A ground-state mean from energy bounds: the transverse-field Ising model on an infinite chain of linked triangles

Each site has a spin ½ with Pauli matrices X, Y, Z, and a string is a product of these. H is the sum of h over all shifts of the site numbers by multiples of 3. Its ground-state energy is e₀ for each copy of h. Enclose ⟨O⟩ in any ground state that those shifts leave unchanged, for
  (a) h = Z₁Z₂ + 2Z₁Z₃ − 3Z₂Z₃ − 3Z₃Z₄ − X₁ − X₂ − X₃
    O = X₁ + X₂ + X₃
  (b) h = −3Z₁Z₂ − 3Z₁Z₃ − 3Z₂Z₃ − 3Z₃Z₄ − 2X₁ − 2X₂ − 2X₃
    O = Z₁Z₂ + Z₁Z₃ + Z₂Z₃ + Z₃Z₄
  (c) h = −2Z₁Z₂ − Z₁Z₃ − 2Z₂Z₃ − 2Z₃Z₄ − X₁ − X₂ − X₃
    O = Z₁Z₂ + Z₁Z₃ + Z₂Z₃ + Z₃Z₄

Bounds are rounded outwards (lower ones down, upper ones up). Percentages come from the rounded numbers as printed.

(a) For an upper bound, start from the uniform mixture with Z₁Z₂ = Z₁Z₃ = −1, Z₃Z₄ = 1, repeated every three sites. With c = cos θ and s = sin θ, U = exp(iθG/2) has U†PU = cP + i·sPG if P anticommutes with G. Apply U, with all its repeats, in turn for
  G = Z₁Y₂, c₁ = 24/25, s₁ = 7/25
  G = Z₃Y₄, c₂ = 40/41, s₂ = −9/41
Only products of the fixed strings have nonzero means in the starting state, so ⟨Z₁Z₂⟩ = −c₁c₂ = −192/205, ⟨Z₁Z₃⟩ = −c₂ = −40/41, ⟨Z₂Z₃⟩ = c₁ = 24/25, ⟨Z₃Z₄⟩ = c₂ = 40/41, ⟨X₁⟩ = −s₂ = 9/41, ⟨X₂⟩ = s₁ = 7/25, ⟨X₃⟩ = 0. This gives ⟨h⟩ = −192/205 + 2·(−40/41) − 3·(24/25) − 3·(40/41) − 9/41 − 7/25 = −9424/1025 ≤ −9.1941.

From here on, consider only states that H's shifts leave unchanged, so that a string and its shifts have the same mean. If K = h + λO has ⟨K⟩ ≥ L in every such state, then in a ground state λ⟨O⟩ is at least L minus the trial energy.

For λ = 1, K = Z₁Z₂ + 2Z₁Z₃ − 3Z₂Z₃ − 3Z₃Z₄. On any set of mutually anticommuting strings P, Σ⟨P⟩² ≤ 1, because the operator Σ⟨P⟩P has the mean Σ⟨P⟩² and squares to that same number. These inequalities can be added with weights. The weighted sets
  1 × {Z₁Z₂}
  2 × {Z₁Z₃}
  3 × {Z₂Z₃}
  3 × {Z₃Z₄}
add up to ⟨Z₁Z₂⟩² + 2⟨Z₁Z₃⟩² + 3⟨Z₂Z₃⟩² + 3⟨Z₃Z₄⟩² ≤ 9. By Cauchy–Schwarz, with each squared coupling divided by its coefficient in that sum,
  ⟨K⟩² ≤ 9·(1 + 4/2 + 9/3 + 9/3) = 81,
so ⟨O⟩ ≥ (−√81 + 9.1941) ≥ 0.194.

For λ = −1, K = Z₁Z₂ + 2Z₁Z₃ − 3Z₂Z₃ − 3Z₃Z₄ − 2X₁ − 2X₂ − 2X₃. The weighted sets
  1 × {Z₁Z₂, X₁}
  2 × {Z₁Z₃, X₁}
  3 × {Z₂Z₃, X₂}
  3 × {Z₃Z₄, X₃}
add up to ⟨Z₁Z₂⟩² + 2⟨Z₁Z₃⟩² + 3⟨Z₂Z₃⟩² + 3⟨Z₃Z₄⟩² + 3⟨X₁⟩² + 3⟨X₂⟩² + 3⟨X₃⟩² ≤ 9. By Cauchy–Schwarz,
  ⟨K⟩² ≤ 9·(1 + 4/2 + 9/3 + 9/3 + 4/3 + 4/3 + 4/3) = 117,
so ⟨O⟩ ≤ (√117 − 9.1941) ≤ 1.623.

Hence 0.194 ≤ ⟨O⟩ ≤ 1.623, which is 24% of [−3, 3]. Numerically (uncertified, on a ring of 12 sites) ⟨O⟩ ≈ 0.542.

(b) For an upper bound, take these blocks side by side (unnormalized, with Z = 1 on ↑), repeated every three sites:
  7|↑⟩ + |↓⟩ on site 1, with ⟨X₁⟩ = 7/25, ⟨Z₁⟩ = 24/25
  6|↑⟩ + |↓⟩ on site 2, with ⟨X₂⟩ = 12/37, ⟨Z₂⟩ = 35/37
  7|↑⟩ + |↓⟩ on site 3, with ⟨X₃⟩ = 7/25, ⟨Z₃⟩ = 24/25
A term's mean is the product of its parts' means in the blocks. This gives ⟨h⟩ = −3·(24/25)·(35/37) − 3·(24/25)·(24/25) − 3·(35/37)·(24/25) − 3·(24/25)·(24/25) − 2·(7/25) − 2·(12/37) − 2·(7/25) ≤ −12.7468.

For λ = 3/2, K = −(3/2)Z₁Z₂ − (3/2)Z₁Z₃ − (3/2)Z₂Z₃ − (3/2)Z₃Z₄ − 2X₁ − 2X₂ − 2X₃. The weighted sets
  2 × {Z₁Z₂, X₁}
  1 × {Z₁Z₂, X₂}
  2 × {Z₁Z₃, X₁}
  1 × {Z₁Z₃, X₃}
  3 × {Z₂Z₃, X₂}
  3 × {Z₃Z₄, X₃}
add up to 3⟨Z₁Z₂⟩² + 3⟨Z₁Z₃⟩² + 3⟨Z₂Z₃⟩² + 3⟨Z₃Z₄⟩² + 4⟨X₁⟩² + 4⟨X₂⟩² + 4⟨X₃⟩² ≤ 12. By Cauchy–Schwarz,
  ⟨K⟩² ≤ 12·((9/4)/3 + (9/4)/3 + (9/4)/3 + (9/4)/3 + 4/4 + 4/4 + 4/4) = 72,
so ⟨O⟩ ≥ (−√72 + 12.7468)/(3/2) ≥ 2.841.

For λ = −4, K = −7Z₁Z₂ − 7Z₁Z₃ − 7Z₂Z₃ − 7Z₃Z₄ − 2X₁ − 2X₂ − 2X₃. The weighted sets
  2 × {Z₁Z₂, X₁}
  1 × {Z₁Z₂, X₂}
  2 × {Z₁Z₃, X₁}
  1 × {Z₁Z₃, X₃}
  3 × {Z₂Z₃, X₂}
  3 × {Z₃Z₄, X₃}
add up to 3⟨Z₁Z₂⟩² + 3⟨Z₁Z₃⟩² + 3⟨Z₂Z₃⟩² + 3⟨Z₃Z₄⟩² + 4⟨X₁⟩² + 4⟨X₂⟩² + 4⟨X₃⟩² ≤ 12. By Cauchy–Schwarz,
  ⟨K⟩² ≤ 12·(49/3 + 49/3 + 49/3 + 49/3 + 4/4 + 4/4 + 4/4) = 820,
so ⟨O⟩ ≤ (√820 − 12.7468)/4 ≤ 3.973.

Hence 2.841 ≤ ⟨O⟩ ≤ 3.973, which is 14% of [−4, 4]. Numerically ⟨O⟩ ≈ 3.735.

(c) For an upper bound, start from the uniform mixture with Z₁Z₂ = Z₂Z₃ = Z₃Z₄ = 1, repeated every three sites. Apply U, with all its repeats, in turn for
  G = Y₂Z₃, c₁ = 24/25, s₁ = −7/25
  G = Z₃Y₄, c₂ = 40/41, s₂ = −9/41
  G = Y₃Z₄, c₃ = 40/41, s₃ = −9/41
Then ⟨Z₁Z₂⟩ = c₁c₂ = 192/205, ⟨Z₁Z₃⟩ = ⟨Z₃Z₄⟩ = c₂c₃ = 1600/1681, ⟨Z₂Z₃⟩ = c₁c₃ = 192/205, ⟨X₁⟩ = −s₂c₃ = 360/1681, ⟨X₂⟩ = −s₁ = 7/25, ⟨X₃⟩ = −c₂s₃ = 360/1681. This gives ⟨h⟩ = −2·(192/205) − 1600/1681 − 2·(192/205) − 2·(1600/1681) − 360/1681 − 7/25 − 360/1681 ≤ −7.3101.

For λ = 1, K = −Z₁Z₂ − Z₂Z₃ − Z₃Z₄ − X₁ − X₂ − X₃. The weighted sets
  1 × {Z₁Z₂, X₁}
  1 × {Z₂Z₃, X₂}
  1 × {Z₃Z₄, X₃}
add up to ⟨Z₁Z₂⟩² + ⟨Z₂Z₃⟩² + ⟨Z₃Z₄⟩² + ⟨X₁⟩² + ⟨X₂⟩² + ⟨X₃⟩² ≤ 3. By Cauchy–Schwarz,
  ⟨K⟩² ≤ 3·(1 + 1 + 1 + 1 + 1 + 1) = 18,
so ⟨O⟩ ≥ (−√18 + 7.3101) ≥ 3.067.

For λ = −4, K = −6Z₁Z₂ − 5Z₁Z₃ − 6Z₂Z₃ − 6Z₃Z₄ − X₁ − X₂ − X₃. The weighted sets
  4 × {Z₁Z₂, X₁}
  1 × {Z₁Z₂, X₂}
  3 × {Z₁Z₃, X₁}
  1 × {Z₁Z₃, X₃}
  5 × {Z₂Z₃, X₂}
  5 × {Z₃Z₄, X₃}
add up to 5⟨Z₁Z₂⟩² + 4⟨Z₁Z₃⟩² + 5⟨Z₂Z₃⟩² + 5⟨Z₃Z₄⟩² + 7⟨X₁⟩² + 6⟨X₂⟩² + 6⟨X₃⟩² ≤ 19. By Cauchy–Schwarz,
  ⟨K⟩² ≤ 19·(36/5 + 25/4 + 36/5 + 36/5 + 1/7 + 1/6 + 1/6) = 226043/420,
so ⟨O⟩ ≤ (√(226043/420) − 7.3101)/4 ≤ 3.973.

Hence 3.067 ≤ ⟨O⟩ ≤ 3.973, which is 11% of [−4, 4]. Numerically ⟨O⟩ ≈ 3.812.